Stretching zero-point energy of (trifluoromethyl)amine

Consider the 6 bonds of (trifluoromethyl)amine (SMILES NC(F)(F)F), leaving out all other motion: 1 is C–F (1.362 Å, a = 2.11 Å⁻¹); 2 and 3 are C–F (1.339 Å, a = 2.1 Å⁻¹); 4 is C–N (1.398 Å, a = 1.97 Å⁻¹); 5 and 6 are N–H (1.018 Å, a = 2.12 Å⁻¹). With Δrᵢ a bond's extension and aᵢ its Morse parameter, let xᵢ = aᵢΔrᵢ ∈ ℝ, pᵢ = −i∂/∂xᵢ and yᵢ = 1 − exp(−xᵢ). Wilson's kinetic matrix and B3LYP/def2-SVP force constants, rounded and without couplings under 0.4%, give symmetric matrices g and f. In cm⁻¹, H = p·gp + y·fy, with

p·gp = 10.2p₁² + 10.1(p₂² + p₃² + p₄²) + 80.6(p₅² + p₆²) − 3.5(p₁p₂ + p₁p₃) − 4.9p₁p₄ − 4.1p₂p₃ − 4(p₂p₄ + p₃p₄) − 3.7(p₄p₅ + p₄p₆) − 3.8p₅p₆,
y·fy = 31600y₁² + 36800(y₂² + y₃²) + 42600y₄² + 40300(y₅² + y₆²) + 9300(y₁y₂ + y₁y₃) + 8900y₁y₄ − 290(y₁y₅ + y₁y₆) + 9100y₂y₃ + 8200(y₂y₄ + y₃y₄).

Bound its lowest eigenvalue E. All claims are about this model, not about experiment.

Bounds, including any figure marked "at least", are rounded outwards (lower ones down, upper ones up); within lower bounds, ε and d·η/2 are rounded up, and the bonds' energies down. The percentages below come from the printed numbers.

Uncoupled, each bond would be a Morse oscillator with energy √(gᵢᵢfᵢᵢ) − gᵢᵢ/4, in all 565.182 + 2·607.131 + 653.417 + 2·1782.121 = 5997.103. Since |2gᵢⱼpᵢpⱼ| ≤ ε(gᵢᵢpᵢ² + gⱼⱼpⱼ²) for ε = |gᵢⱼ|/√(gᵢᵢgⱼⱼ), and likewise for f, paying for the cross terms leaves the shares (0.412, 0.425, 0.425, 0.23, 0.911, 0.911) of the gᵢᵢ and (0.594, 0.635, 0.635, 0.67, 0.995, 0.995) of the fᵢᵢ. So E ≥ 279.8 + 2·315.63 + 256.91 + 2·1697.53 = 4563.03, and with one quantum in bond 4 the next level is at least 5073.37.

Completing a square with any vector field F(x) gives p·gp ≥ div F − F·g⁻¹F. Take F = N(y − η) for a matrix N with diagonal d, so that div F = Σdᵢ(1 − yᵢ), and put η = f⁻¹d/2. What remains is a quadratic form, and

E ≥ tr N − d·η/2 whenever f − Nᵀg⁻¹N ⪰ 0.

For N = diag(411.2, 450.1, 450.1, 406.2, 1727.3, 1727.3) that matrix has the pivots 11000, 11700, 10300, 16400, 2070, 4.45, and E ≥ 5172.2 − 40.79. The choice N = √(gf) makes the matrix vanish. Its trace is half the sum of the harmonic frequencies 901.7, 1165.5, 1251.9, 1343.5, 3564.2, 3646.8, which before their rounding is at least 5936.78. It has d = (538.67, 583.79, 583.79, 626.83, 1801.85, 1801.85) and η = (0.00623, 0.00580, 0.00580, 0.00559, 0.0224, 0.0224), whose unrounded values give d·η/2 ≤ 47.15.

From above, take the product of exp(−bᵢ(1 − mᵢ)xᵢ + bᵢyᵢ), with b = (55.66, 60.36, 60.36, 64.94, 22.36, 22.36) and means ⟨y⟩ = m = (0.00658, 0.00605, 0.00605, 0.00585, 0.0224, 0.0224). Its energy is 2975.82 (kinetic) + 2976.02 (variances) + 47.87 (m·fm). Ritz's method multiplies it by polynomials in y. Each distance below is to the best opposite bound, 5889.63 or 5890.05, relative to the anharmonic correction 47.15.

method | bound | distance | time
N diagonal | ≥ 5131.41 | 1610% | 20 ms
N on bonds that meet (24 entries) | ≥ 5883.5 | 14% | 40 ms
N full (36 entries) | ≥ 5889.63 | 0.89% | 10 ms
degree 0 (1 function) | ≤ 5999.8 | 234% | 40 ms
degree 2 (28 functions) | ≤ 5902.0 | 26% | 50 ms
degree 4 (210 functions) | ≤ 5891.5 | 4.0% | 60 ms
degree 6 (924 functions) | ≤ 5890.22 | 1.3% | 70 ms
degree 8 (3003 functions) | ≤ 5890.05 | 0.89% | 200 ms

Temple's inequality cannot start, since 5073.37 is 817 below the trial energy. So 5889.63 ≤ E ≤ 5890.05 for (trifluoromethyl)amine, and the uncoupled value is too high by at least 100.

Forcing some entries of N to zero, and maximizing its trace again, shows what the 5 kinds of pair with the largest |NᵢⱼNⱼᵢ| are worth; the loss is the fall in the lower bound. Couplings are relative to the geometric mean of the diagonal, and the correlation of the y's is the Ritz state's.

pairs | bonds | in g | in f | correlation | loss
(1,4) | C–F, C–N | −0.241 | 0.121 | −0.175 | 98
(2,4) (3,4) | C–F, C–N | −0.198 | 0.104 | −0.144 | 130
(2,3) | C–F, C–F | −0.203 | 0.124 | −0.156 | 72
(4,5) (4,6) | C–N, N–H | −0.065 | 0 | −0.030 | 64
(1,2) (1,3) | C–F, C–F | −0.172 | 0.136 | −0.149 | 76

For other masses, recalculate the full N, and the Ritz value at degree 8 with b and m adapted to the new g. A deuteron on bond 5 makes g₅₅ = 43.04 and 5412.77 ≤ E ≤ 5413.18.

Gaps and ratios use the printed bounds unless stated. Intermediate decimals and uncertified values are each rounded from full precision. The final lower bound is that of the full N, kept to eight decimals.